Interstitial ordering on the fluorite lattice, with a hard core, V₂, V₃, ε_A and ε_B

The infinite fluorite lattice has sites (0,0,0) of type A and (1,1,−1), (1,1,1) of type B, repeated with periods (2,2,0), (2,0,2) and (0,2,2), with metric R² = x² + y² + z². Each site has an occupation n = 0 or 1, and H = Σ V nᵢnⱼ, counting each pair once, with couplings labelled by symmetry class. No two particles may form a pair of class 1. A particle also costs ε_A on type A and ε_B on type B. The particles model guest atoms in the octahedral (A) and tetrahedral (B) holes of an fcc metal, ignoring any lower symmetry of the host.

class | R² | example | pairs per site
1 | 3 | (0,0,0) to (1,1,1), A–B | 8/3
2 | 4 | (−1,1,1) to (1,1,1), B–B | 2
3 | 8 | (−1,−1,1) to (1,1,1), B–B | 4

Bound the least energy per site E₀ at each filling θ from 0 to close packing, for (V₂, V₃, ε_A, ε_B) = (3, 2, 1, 0) and (5, 2, 0, 1).

With spatial averages θ = ⟨n⟩ and P = ⟨nᵢnⱼ⟩, the energy per site is E = 2V₂P₂ + 4V₃P₃ + (1/3)ε_A θ_A + (2/3)ε_B θ_B. An inequality that holds in every state of a small cluster can be averaged over all the cluster's symmetry images. That makes it a linear constraint on these moments in any configuration, periodic or not. Below, a, b, c, … are the values on a cluster's sites, in order, and brackets give the classes of their pairs. Coexisting domains of two structures attain the chord between their points (θ, E). Kanamori's method proves a chord to be E₀ by writing E minus the chord as a sum of nonnegative terms. Overall θ = (θ_A + 2θ_B)/3.

For (3, 2, 1, 0), E = (1/3)θ_A + 6P₂ + 8P₃. A search of periodic cells suggests these structures, with moments (θ_A, θ_B, P₂, P₃):
I: the empty lattice; (0, 0, 0, 0); θ = 0, E = 0
II: particles only at (1,1,1), (3,3,3), with periods (4,0,0), (0,4,0), (0,0,4) (12-site cell); (0, 1/4, 0, 0); θ = 1/6, E = 0
III: particles on type A and vacancies on type B; (1, 0, 0, 0); θ = 1/3, E = 1/3
IV: particles only at (1,1,1), (1,3,1), (3,3,1), (1,1,3), (3,1,3), (3,3,3), with periods (4,0,0), (0,4,0), (0,0,4) (12-site cell); (0, 3/4, 1/2, 1/2); θ = 1/2, E = 7
V: vacancies on type A and particles on type B; (0, 1, 1, 1); θ = 2/3, E = 14

Chord I–II is exact, as E = (1/3)θ_A + 6P₂ + 8P₃ ≥ 0.
On the 5-site cluster a (0,0,0), b (−1,−1,1), c (1,−1,1), d (−1,1,1), e (1,1,1) [types ABBBB; ab, ac, ad, ae excluded; bc, bd, ce, de in class 2; be, cd in 3], the integer N = a+b+c+d+e has ⟨N⟩ = θ_A + 4θ_B and ⟨N²⟩ = θ_A + 4θ_B + 8P₂ + 4P₃, so (N−1)(N−2) ≥ 0 gives L₁ = 1 − θ_A − 4θ_B + 4P₂ + 2P₃ ≥ 0.
Chord II–III is exact, as E − (2θ − 1/3) = (1/3)L₁ + (14/3)P₂ + (22/3)P₃ ≥ 0.
On the triangle a (0,0,0), b (−1,−1,1), c (1,1,1) [types ABB; ab, ac excluded; bc in 3], (a+b+c−1)(a+b+c−2) ≥ 0 gives L₂ = 1 − θ_A − 2θ_B + P₃ ≥ 0.
On (0,0,0), (−1,1,1), (1,1,1) [types ABB; ab, ac excluded; bc in 2], (a+b+c−1)(a+b+c−2) ≥ 0 gives L₃ = 1 − θ_A − 2θ_B + P₂ ≥ 0.
On the sites of L₁, N = 2a+b+c+d+e has ⟨N⟩ = 2θ_A + 4θ_B and ⟨N²⟩ = 4θ_A + 4θ_B + 8P₂ + 4P₃, so (N−2)(N−3) ≥ 0 gives L₄ = 3 − 3θ_A − 8θ_B + 4P₂ + 2P₃ ≥ 0.
Chord III–IV is exact, as E − (40θ − 13) = (22/3)L₂ + (14/3)L₃ + (1/3)L₄ ≥ 0.
Chord IV–V is exact, as E − (42θ − 14) = 8L₂ + 6L₃ + (1/3)θ_A ≥ 0.
Also 2/3 − θ = (1/3)L₂ + (1/3)(1 − P₃), so V is close-packed.

So at chemical potential μ the ground state has θ = 1/6 for 0 < μ < 2, θ = 1/3 for 2 < μ < 40 and θ = 1/2 for 40 < μ < 42. A linear program at fixed θ also bounds E₀, starting from the range that the one-site moments leave each term alone (Fréchet's inequalities). The table gives its bound at the θ of II, III, IV and V as larger clusters are admitted, and the worst gap there, relative to |E| = 14 of V.

θ | 1/6 | 1/3 | 1/2 | 2/3 | gap
each term alone (Fréchet) | 0 | 0 | 1/6 | 1/3 | 98%
plus L on ≤ 3 sites | 0 | 0 | 7 | 14 | 2.4%
plus L on ≤ 5 sites | 0 | 1/3 | 7 | 14 | 0

For (5, 2, 0, 1), E = (2/3)θ_B + 10P₂ + 8P₃. The candidates are:
I: θ = 0, E = 0
III: θ = 1/3, E = 0
V: θ = 2/3, E = 56/3

Chord I–III is exact, as E = (2/3)θ_B + 10P₂ + 8P₃ ≥ 0.
On (−1,−1,1), (1,1,1) [types BB; in class 3], L₅ = ⟨a(1−b)⟩ = θ_B − P₃ ≥ 0.
Chord III–V is exact, as E − (56θ − 56/3) = (26/3)L₂ + 10L₃ + (2/3)L₅ ≥ 0.
So θ = 1/3 for 0 < μ < 56.

The searches whose results were kept took 0.01 s, with candidate clusters and inequalities already listed.